Bottom of the lowest band, from local energies, in a face-centred orthorhombic lattice with space group Fdd2

A particle in the infinite continuum has H = −∇² + V, where

V = −6 C₁ + 4 C₂
C₁ = cos(x + y) cos z + cos(x − y) sin z
C₂ = cos 2y cos 2z

The coordinates are the phases bᵢ·r of the conventional cell's reciprocal basis, so ∇² = ∂x² + 0.75∂y² + 1.25∂z², with energies in units of ħ²b₁²/2m. Reciprocal vectors G = (h, j, l) have integer entries that are all even or all odd, and |G|² = h² + 0.75j² + 1.25l². Bound the least energy E₀, which is measured from V's mean.

Bounds are rounded outwards (lower ones down, upper ones up). Percentages come from the printed numbers.

Term by term V ≥ −(6×2 + 4×1) = −16, and subdividing the cell proves V ≥ v = −10.9. To improve on E₀ ≥ −10.9, write H = (∇ + ∇S)†·(∇ + ∇S) + ε, with S real and periodic. Here ε = V + ∇²S − |∇S|² is the local energy of exp(−S). The first term is nonnegative and annihilates exp(−S), so min ε ≤ E₀ ≤ max ε (Barta).

Build S from C₁ and C₂. Each symmetrized wave C below has −∇²C = tC, so its coefficient in ∇Cᵢ·∇Cⱼ is that in CᵢCⱼ times (tᵢ + tⱼ − t)/2.

wave | t | size at most
C₁ | 3 | 2
C₂ | 8 | 1
C₃ = cos(x + y) sin z − cos(x − y) cos z | 3 | 2
C₄ = cos 2x cos 2y | 7 | 1
C₅ = cos 2y sin 2z | 8 | 1
C₆ = cos 2x sin 2z | 9 | 1
C₇ = cos(x + 3y) cos z − cos(x − 3y) sin z | 9 | 2
C₈ = sin 2x sin 2y cos 2z | 12 | 1
C₉ = cos 4y | 12 | 1
C₁₀ = cos(x + y) sin 3z + cos(x − y) cos 3z | 13 | 2
C₁₁ = cos(x + 3y) cos 3z + cos(x − 3y) sin 3z | 19 | 2
C₁₂ = cos 4z | 20 | 1
C₁₃ = cos 4y cos 4z | 32 | 1

C₁² = 1/2 + (1/2) C₄ + (1/2) C₅ + (1/2) C₆ − (1/2) C₈, so |∇C₁|² = 3/2 − (1/4) C₄ − (1/2) C₅ − (3/4) C₆ + (3/2) C₈
C₁C₂ = −(1/4) C₃ + (1/4) C₇ + (1/4) C₁₀ + (1/4) C₁₁, so ∇C₁·∇C₂ = −C₃ + (1/4) C₇ − (1/4) C₁₀ − C₁₁
C₂² = 1/4 + (1/4) C₉ + (1/4) C₁₂ + (1/4) C₁₃, so |∇C₂|² = 2 + (1/2) C₉ − (1/2) C₁₂ − 2 C₁₃

For S = s₁C₁ + s₂C₂, ε has mean −1.5 s₁² − 2 s₂², and its terms include C₁ times −6 − 3 s₁ and C₂ times 4 − 8 s₂.

The coefficients −2 and 0.5 would make ∇²S cancel V. Tuned for a term-by-term estimate, S = −0.11 C₁ + 0.5 C₂ gives
ε = −0.51815 − 5.67 C₁ − 0.11 C₃ + 0.003025 C₄ + 0.00605 C₅ + 0.009075 C₆ + 0.0275 C₇ − 0.01815 C₈ − 0.125 C₉ − 0.0275 C₁₀ − 0.11 C₁₁ + 0.125 C₁₂ + 0.5 C₁₃.
The waves add up to at most 12.677 in size, so E₀ ≥ −13.20, which is no better than v.

Tuned for the true minimum, S = −0.79 C₁ + 0.35 C₂ gives
ε = −1.18115 − 3.63 C₁ + 1.2 C₂ − 0.553 C₃ + 0.156025 C₄ + 0.31205 C₅ + 0.468075 C₆ + 0.13825 C₇ − 0.93615 C₈ − 0.06125 C₉ − 0.13825 C₁₀ − 0.553 C₁₁ + 0.06125 C₁₂ + 0.245 C₁₃.
At (0, 0, π/2), ε ≈ −5.61, and subdivision proves −5.78 ≤ ε ≤ 5.6 everywhere.

Since min ε is concave in S, it can be maximized numerically, and then proved by subdivision. The listed waves join S in order of their terms' sizes in the last ε above. The shortfall is measured from the upper end of −4.110 ≤ E₀ ≤ −4.109, which Ritz's method and a Schur complement give in 475 fully symmetric functions (the ground state is positive, so it has that symmetry).

waves in S | rounded coefficients of C₁, C₂ | E₀ ≥ | relative shortfall | time
C₁ and C₂ | −0.79, 0.36 | −5.78 | 41% | 0.1 s
+ C₃, C₁₁ | −1.0, 0.35 | −5.02 | 22% | 1.0 s
+ C₅, C₆, C₈ | −1.1, 0.36 | −4.85 | 18% | 2.2 s
+ C₄, C₇, C₉, C₁₀, C₁₂, C₁₃ | −1.0, 0.41 | −4.59 | 12% | 0.7 s
+ 13 more from the previous row's ε | −1.1, 0.45 | −4.38 | 6.6% | 1.2 s

Second-order perturbation theory gives −6²×(1/2)/3 − 4²×(1/4)/8 ≈ −6.500, which is provably too low, by about 58% of |E₀|.

Scale V by λ, and compare the first row's bound and relative shortfall with those of the Schur complement on the 6 functions of least t, which lowers λV among the rest to a floor proved afresh for each λ. Barta's bounds use the unrounded coefficients.

λ | E₀ at most | floor of λV | rounded coefficients in S | Barta | Schur
0.25 | −0.3813 | −2.71 | −0.35, 0.12 | −0.767 (101%) | −0.3838 (0.66%)
1 | −4.109 | −10.9 | −0.79, 0.36 | −5.78 (41%) | −5.30 (29%)
4 | −27.7 | −43.3 | −1.6, 0.90 | −31.7 (14%) | −42.9 (55%)
16 | −140.8 | −174 | −3.3, 2.0 | −148.3 (5.3%) | −201 (43%)

Barta's bound is the higher only at λ = 4 and 16.